Solvable potentials from below for a Coulomb-plus-linear potential on the half-line

(a) A particle on the half-line x > 0, with ψ(0) = 0, has H = −d²/dx² + V with V = x − 10/x (ħ²/2m = 1). E₀ < E₁ < … are its levels. Bound the first levels from below, each by its own solvable potential, and enclose the spacing E₁ − E₀.
(b) As in (a), with V = 4x − 10/x.
(c) As in (a), with V = 9x − 10/x.

Bounds are rounded outwards (lower ones down, upper ones up). Percentages and bounds on E₁ − E₀ come from the rounded numbers as printed.

(a) Writing ψ = xf(x) makes f a radial function in 3 dimensions, with ∇²f = f″ + 2f′/x and weight x².

By the min–max principle, V ≥ V₀ + C everywhere puts each level at least C above the matching level of V₀. The best V₀ can differ for each n.

Level n = 0. The Coulomb potential V₀ = −201/(20x) has levels eₙ = −40401/(1600(n + 1)²). Since
  x(V − V₀ − 11/25) = x² − 11x/25 + 1/20 = (x − 11/50)² + 1/625 ≥ 0
min–max gives E₀ ≥ −40401/1600 + 11/25 = −39697/1600.

Level n = 1. The Coulomb potential V₀ = −32/(3x) has levels eₙ = −256/(9(n + 1)²). Since
  x(V − V₀ − 13/8) = x² − 13x/8 + 2/3 = (x − 13/16)² + 5/768 ≥ 0
min–max gives E₁ ≥ −64/9 + 13/8 = −395/72.

Level n = 2. The Coulomb potential V₀ = −12/x has levels eₙ = −36/(n + 1)². Since
  x(V − V₀ − 14/5) = x² − 14x/5 + 2 = (x − 7/5)² + 1/25 ≥ 0
min–max gives E₂ ≥ −4 + 14/5 = −6/5.

Upper bounds. The eigenvalues of H on any two-dimensional subspace, its Ritz values, lie above E₀ and E₁ in turn. Take φ = e^(−8x/3) and the orthogonal χ = (x − 9/16)φ. Matrix elements are taken as (g, Hh) = ∫(g′h′ + Vgh). Averaging over the normalized φ², ⟨xⁿ⁺¹⟩/⟨xⁿ⟩ = 3(n + 3)/16, so ⟨1/x⟩ = 8/3, ⟨x⟩ = 9/16, ⟨x²⟩ = 27/64 and ⟨x³⟩ = 405/1024. Then
  (φ, Hφ) = ⟨x + 64/9 − 10/x⟩ = 9/16 + 64/9 − 80/3 = −2735/144
  (φ, Hχ) = ⟨x² + 943x/144 − 50/3 + 45/(8x)⟩ = 27/64 + 943/256 − 50/3 + 15 = 1873/768
  (χ, Hχ) = ⟨x³ + 431x²/72 − 17677x/768 + 35/2 − 405/(128x)⟩ = 405/1024 + 1293/512 − 53031/4096 + 35/2 − 135/16 = −3947/4096
  ‖χ‖² = ⟨x² − 9x/8 + 81/256⟩ = 27/64 − 81/128 + 81/256 = 27/256
The Ritz values solve (E + 2735/144)(E + 3947/432) = 3508129/62208, so E₀ ≤ −1519/108 − √((2129/432)² + 3508129/62208) < −23.04 and E₁ ≤ −1519/108 + √((2129/432)² + 3508129/62208) < −5.08.

So −24.82 ≤ E₀ ≤ −23.04 and −5.49 ≤ E₁ ≤ −5.08, which gives 17.55 ≤ E₁ − E₀ ≤ 19.74. Numerically (not certified) the levels are −24.701, −5.095 and −0.406, so the lower bounds −24.82, −5.49 and −1.20 miss by 0.61%, 2.0% and 4.0% of the first spacing.

(b) Level n = 0. The Coulomb potential V₀ = −51/(5x) has levels eₙ = −2601/(100(n + 1)²). Since
  x(V − V₀ − 7/4) = 4x² − 7x/4 + 1/5 = 4(x − 7/32)² + 11/1280 ≥ 0
min–max gives E₀ ≥ −2601/100 + 7/4 = −1213/50.

Level n = 1. The Coulomb potential V₀ = −12/x has levels eₙ = −36/(n + 1)². Since
  x(V − V₀ − 28/5) = 4x² − 28x/5 + 2 = 4(x − 7/10)² + 1/25 ≥ 0
min–max gives E₁ ≥ −9 + 28/5 = −17/5.

Level n = 2. The Coulomb potential V₀ = −16/x has levels eₙ = −64/(n + 1)². Since
  x(V − V₀ − 39/4) = 4x² − 39x/4 + 6 = 4(x − 39/32)² + 15/256 ≥ 0
min–max gives E₂ ≥ −64/9 + 39/4 = 95/36.

Upper bounds. Take φ = x^(1/10) e^(−3x) and the orthogonal χ = (x − 8/15)φ. Averaging over the normalized φ², ⟨xⁿ⁺¹⟩/⟨xⁿ⟩ = (5n + 16)/30, so ⟨1/x²⟩ = 150/11, ⟨1/x⟩ = 30/11, ⟨x⟩ = 8/15, ⟨x²⟩ = 28/75 and ⟨x³⟩ = 364/1125. Then
  (φ, Hφ) = ⟨4x + 9 − 53/(5x) + 1/(100x²)⟩ = 32/15 + 9 − 318/11 + 3/22 = −5821/330
  (φ, Hχ) = ⟨4x² + 103x/15 − 92/5 + 1729/(300x) − 2/(375x²)⟩ = 112/75 + 824/225 − 92/5 + 1729/110 − 4/55 = 2377/990
  (χ, Hχ) = ⟨4x³ + 71x²/15 − 5639x/225 + 5483/300 − 3524/(1125x) + 16/(5625x²)⟩ = 1456/1125 + 1988/1125 − 45112/3375 + 5483/300 − 7048/825 + 32/825 = −15823/29700
  ‖χ‖² = ⟨x² − 16x/15 + 64/225⟩ = 28/75 − 128/225 + 64/225 = 4/45
The Ritz values solve (E + 5821/330)(E + 15823/2640) = 5650129/87120, so E₀ ≤ −20797/1760 − √((559/96)² + 5650129/87120) < −21.7 and E₁ ≤ −20797/1760 + √((559/96)² + 5650129/87120) < −1.8.

So −24.3 ≤ E₀ ≤ −21.7 and −3.4 ≤ E₁ ≤ −1.8, which gives 18.3 ≤ E₁ − E₀ ≤ 22.5. Numerically (not certified) the levels are −23.82, −1.97 and 5.21, so the lower bounds −24.3, −3.4 and 2.6 miss by 2.2%, 6.5% and 12% of the first spacing.

(c) Level n = 0. The Coulomb potential V₀ = −21/(2x) has levels eₙ = −441/(16(n + 1)²). Since
  x(V − V₀ − 21/5) = 9x² − 21x/5 + 1/2 = 9(x − 7/30)² + 1/100 ≥ 0
min–max gives E₀ ≥ −441/16 + 21/5 = −1869/80.

Level n = 1. The Coulomb potential V₀ = −14/x has levels eₙ = −49/(n + 1)². Since
  x(V − V₀ − 12) = 9x² − 12x + 4 = 9(x − 2/3)² ≥ 0
min–max gives E₁ ≥ −49/4 + 12 = −1/4.

Level n = 2. The Coulomb potential V₀ = −18/x has levels eₙ = −81/(n + 1)². Since
  x(V − V₀ − 135/8) = 9x² − 135x/8 + 8 = 9(x − 15/16)² + 23/256 ≥ 0
min–max gives E₂ ≥ −9 + 135/8 = 63/8.

Upper bounds. Take φ = x^(1/5) e^(−18x/5) and the orthogonal χ = (x − 17/36)φ. Averaging over the normalized φ², ⟨xⁿ⁺¹⟩/⟨xⁿ⟩ = (5n + 17)/36, so ⟨1/x²⟩ = 108/7, ⟨1/x⟩ = 3, ⟨x⟩ = 17/36, ⟨x²⟩ = 187/648 and ⟨x³⟩ = 187/864. Then
  (φ, Hφ) = ⟨9x + 324/25 − 286/(25x) + 1/(25x²)⟩ = 17/4 + 324/25 − 858/25 + 108/175 = −2309/140
  (φ, Hχ) = ⟨9x² + 871x/100 − 529/25 + 2539/(450x) − 17/(900x²)⟩ = 187/72 + 14807/3600 − 529/25 + 2539/150 − 51/175 = 2203/1008
  (χ, Hχ) = ⟨9x³ + 223x²/50 − 103943x/3600 + 16681/900 − 44999/(16200x) + 289/(32400x²)⟩ = 187/96 + 41701/32400 − 1767031/129600 + 16681/900 − 44999/5400 + 289/2100 = −733/12096
  ‖χ‖² = ⟨x² − 17x/18 + 289/1296⟩ = 187/648 − 289/648 + 289/1296 = 85/1296
The Ritz values solve (E + 2309/140)(E + 2199/2380) = 4853209/66640, so E₀ ≤ −10363/1190 − √((18527/2380)² + 4853209/66640) < −20.2 and E₁ ≤ −10363/1190 + √((18527/2380)² + 4853209/66640) < 2.9.

So −23.4 ≤ E₀ ≤ −20.2 and −0.3 ≤ E₁ ≤ 2.9, which gives 19.9 ≤ E₁ − E₀ ≤ 26.3. Numerically (not certified) the levels are −22.38, 2.61 and 12.81, so the lower bounds −23.4, −0.3 and 7.8 miss by 4.1%, 12% and 20% of the first spacing.